Ground-state bootstrap of coupled anharmonic modes

On the whole of ℝ³, with ħ = 1, H = ½(p_x² + p_y² + p_z²) + V and
  V = 2x² + 0.5x⁴ − y² + 0.1y⁴ + 2z² + 0.25z⁴ + 0.25x²y + 0.5x²z² − 0.1yz.
Bound the ground energy E₀ on both sides.

Bounds, including derived ones, are rounded outwards (lower ones down, upper ones up). Widths and growth factors come from the printed numbers.

The ground state is invariant under x → −x. The partial derivatives of V are
  V_x = 2x³ + xz² + 0.5xy + 4x
  V_y = 0.4y³ + 0.25x² − 2y − 0.1z
  V_z = x²z + z³ − 0.1y + 4z
Stationarity, ⟨[H, O]⟩ = 0, gives
  O = xp_x: ⟨p_x²⟩ = 2⟨x⁴⟩ + ⟨x²z²⟩ + 0.5⟨x²y⟩ + 4⟨x²⟩
  O = yp_y: ⟨p_y²⟩ = 0.4⟨y⁴⟩ + 0.25⟨x²y⟩ − 2⟨y²⟩ − 0.1⟨yz⟩
  O = zp_z: ⟨p_z²⟩ = ⟨x²z²⟩ + ⟨z⁴⟩ − 0.1⟨yz⟩ + 4⟨z²⟩
  O = p_y: 0.4⟨y³⟩ + 0.25⟨x²⟩ − 2⟨y⟩ − 0.1⟨z⟩ = 0
  O = p_z: ⟨x²z⟩ + ⟨z³⟩ − 0.1⟨y⟩ + 4⟨z⟩ = 0
So E₀ = ⟨ε⟩, with ε = 1.5x⁴ + 1.5x²z² + 0.3y⁴ + 0.75z⁴ + 0.625x²y + 4x² − 2y² − 0.2yz + 4z².

Every state has ⟨O†O⟩ ≥ 0, and the ground state also has ⟨O†[H, O]⟩ ≥ 0, as O cannot lower its energy. For O = ∂_x + W, with a polynomial W, these are ⟨P⟩ ≥ 0 and ⟨N⟩ ≥ 0, where
  P = xV_x + W² − W_x, N = ½V_xx − 2WV_x + 0.5|∇W|², and likewise in the other variables.

From below:
  O = ∂_x + 2.2x + 0.1xy: P₁ = 2x⁴ + 0.01x²y² + x²z² + 0.94x²y + 8.84x² − 0.1y − 2.2
  O = ∂_y + 0.1y + 0.8x² − 0.1y² + 0.3z²: P₂ = 0.64x⁴ − 0.16x²y² + 0.48x²z² + 0.41y⁴ − 0.06y²z² + 0.09z⁴ + 0.41x²y − 0.02y³ + 0.06yz² − 1.99y² − 0.1yz + 0.2y − 0.1
  O = ∂_z + 2.1z: P₃ = x²z² + z⁴ − 0.1yz + 8.41z² − 2.1
  ε − 0.5P₁ − 0.5P₂ − 0.5P₃ = 0.18x⁴ + 0.075x²y² + 0.26x²z² + 0.095y⁴ + 0.03y²z² + 0.205z⁴ − 0.05x²y + 0.01y³ − 0.03yz² − 0.42x² − 1.005y² − 0.1yz − 0.205z² − 0.05y + 2.2
This equals −0.66 + 0.112x²z² + vᵀGv, where the positive pivots of G's Gaussian elimination show that it is a sum of squares:
  v = (z², y², x², z, y, 1), G = [0.205, 0.015, 0.074, 0, −0.015, −0.179; 0.015, 0.095, 0.0375, 0, 0.005, −0.514; 0.074, 0.0375, 0.18, 0, −0.025, −0.21; 0, 0, 0, 0.153, −0.05, 0; −0.015, 0.005, −0.025, −0.05, 0.023, −0.025; −0.179, −0.514, −0.21, 0, −0.025, 2.86], pivots ≈ 0.21, 0.094, 0.14, 0.15, 0.0019, 0.026
Hence E₀ ≥ −0.66.

From above:
  O = ∂_x + 2.5x: N₄ = −10x⁴ − 5x²z² − 2.5x²y − 17x² + 0.5z² + 0.25y + 5.125
  O = ∂_y + 0.5y: N₅ = −0.4y⁴ − 0.25x²y + 2.6y² + 0.1yz − 0.875
  O = ∂_z + 2.2z: N₆ = −4.4x²z² − 4.4z⁴ + 0.5x² + 0.44yz − 16.1z² + 4.42
  −ε − 0.22N₄ − 0.76N₅ − 0.24N₆ − 0.01V_y = 0.7x⁴ + 0.656x²z² + 0.004y⁴ + 0.306z⁴ + 0.115x²y − 0.004y³ − 0.3825x² + 0.024y² + 0.0184yz − 0.246z² − 0.035y + 0.001z − 1.5233
This equals −1.63 + vᵀGv:
  v = (z², y², x², z, y, 1), G = [0.306, 0, 0.328, 0, 0, −0.13; 0, 0.004, 0, 0, −0.002, −0.002; 0.328, 0, 0.7, 0, 0.0575, −0.19125; 0, 0, 0, 0.014, 0.0092, 0.0005; 0, −0.002, 0.0575, 0.0092, 0.028, −0.0175; −0.13, −0.002, −0.19125, 0.0005, −0.0175, 0.1067], pivots ≈ 0.31, 0.0040, 0.35, 0.014, 0.011, 0.034
Hence E₀ ≤ 1.63.

Give weight 1 to x, y and z and weight 2 to each momentum. Both conditions, for all O up to a total weight, and stationarity, for products of two such O, form a semidefinite program in the moments. Its least and greatest ⟨H⟩ bound E₀, and its duals are checked exactly. The width between the bounds is relative to the zero-point energy, E₀ − min V ≈ 2.98.

constraints | free moments | lower | upper | width | seconds
⟨V⟩ with position moments only | 21 | −2.5063 | none | — | 0.02
weight 2, without ⟨O†[H, O]⟩ ≥ 0 | 18 | −0.42 | none | — | 0.03
weight 2 (13 operators) | 28 | −0.42 | 1.52 | 0.65 | 0.04
weight 3 (32 operators) | 78 | 0.396 | 1.40 | 0.34 | 0.4
weight 4 (71 operators) | 149 | 0.4669 | 0.91 | 0.15 | 4
weight 5 (140 operators) | 297 | 0.46932 | 0.69 | 0.074 | 76

Trial states give E₀ ≤ 0.47028 (Hartree product) and E₀ ≤ 0.46952 (24 oscillator states a variable).

With constraints left out at weight 3, each bound's distance from the opposite end of the best interval, [0.46932, 0.46952], grows by the factor in brackets:

restriction | lower | upper
momenta appear in no product | 0.18 (×3.9) | 1.52 (×1.1)
no O above weight 2 mixes three variables | 0.396 (×1.0) | 1.40 (×1.0)
⟨O†[H, O]⟩ ≥ 0 only to weight 2, stationarity kept | −0.42 (×12) | 1.52 (×1.1)
no O of weight 3 acts on x | 0.33 (×1.9) | 1.47 (×1.1)
no O of weight 3 acts on y | −0.35 (×11) | 1.44 (×1.0)

The same constraints bound other means. The further columns are uncertified.

mean of | certified at weight 3 | a loose optimum at weight 2, without ⟨O†[H, O]⟩ ≥ 0 | Hartree product state
y | [−2.1, 2.1] | −0.015 | −2.05
z | [−0.043, 0.042] | −0.00019 | −0.042
x² | [0.197, 0.236] | 0.2325 | 0.23
y² | [1.7, 4.7] | 5.04 | 4.51
z² | [0.2265, 0.2287] | 0.24 | 0.23
x²y² | [0.37, 1.10] | 1.17 | 1.06
yz | [0.030, 0.094] | 0.11 | 0.086
x²z² | [0.0442, 0.0542] | 0.054 | 0.053
x⁴ | [0.114, 0.164] | 0.05851 | 0.16

The loose optimum has ⟨x⁴⟩/⟨x²⟩² = 1.08, while the true ratio is in [2.0, 4.3]. The covariance of x² and y² is in [−0.8, 0.8], which leaves its sign open. The harmonic approximation min V + ½Σω, with min V ≈ −2.506 and ω ≈ 1.70, 1.98, 2.03, gives 0.349, which is provably too low.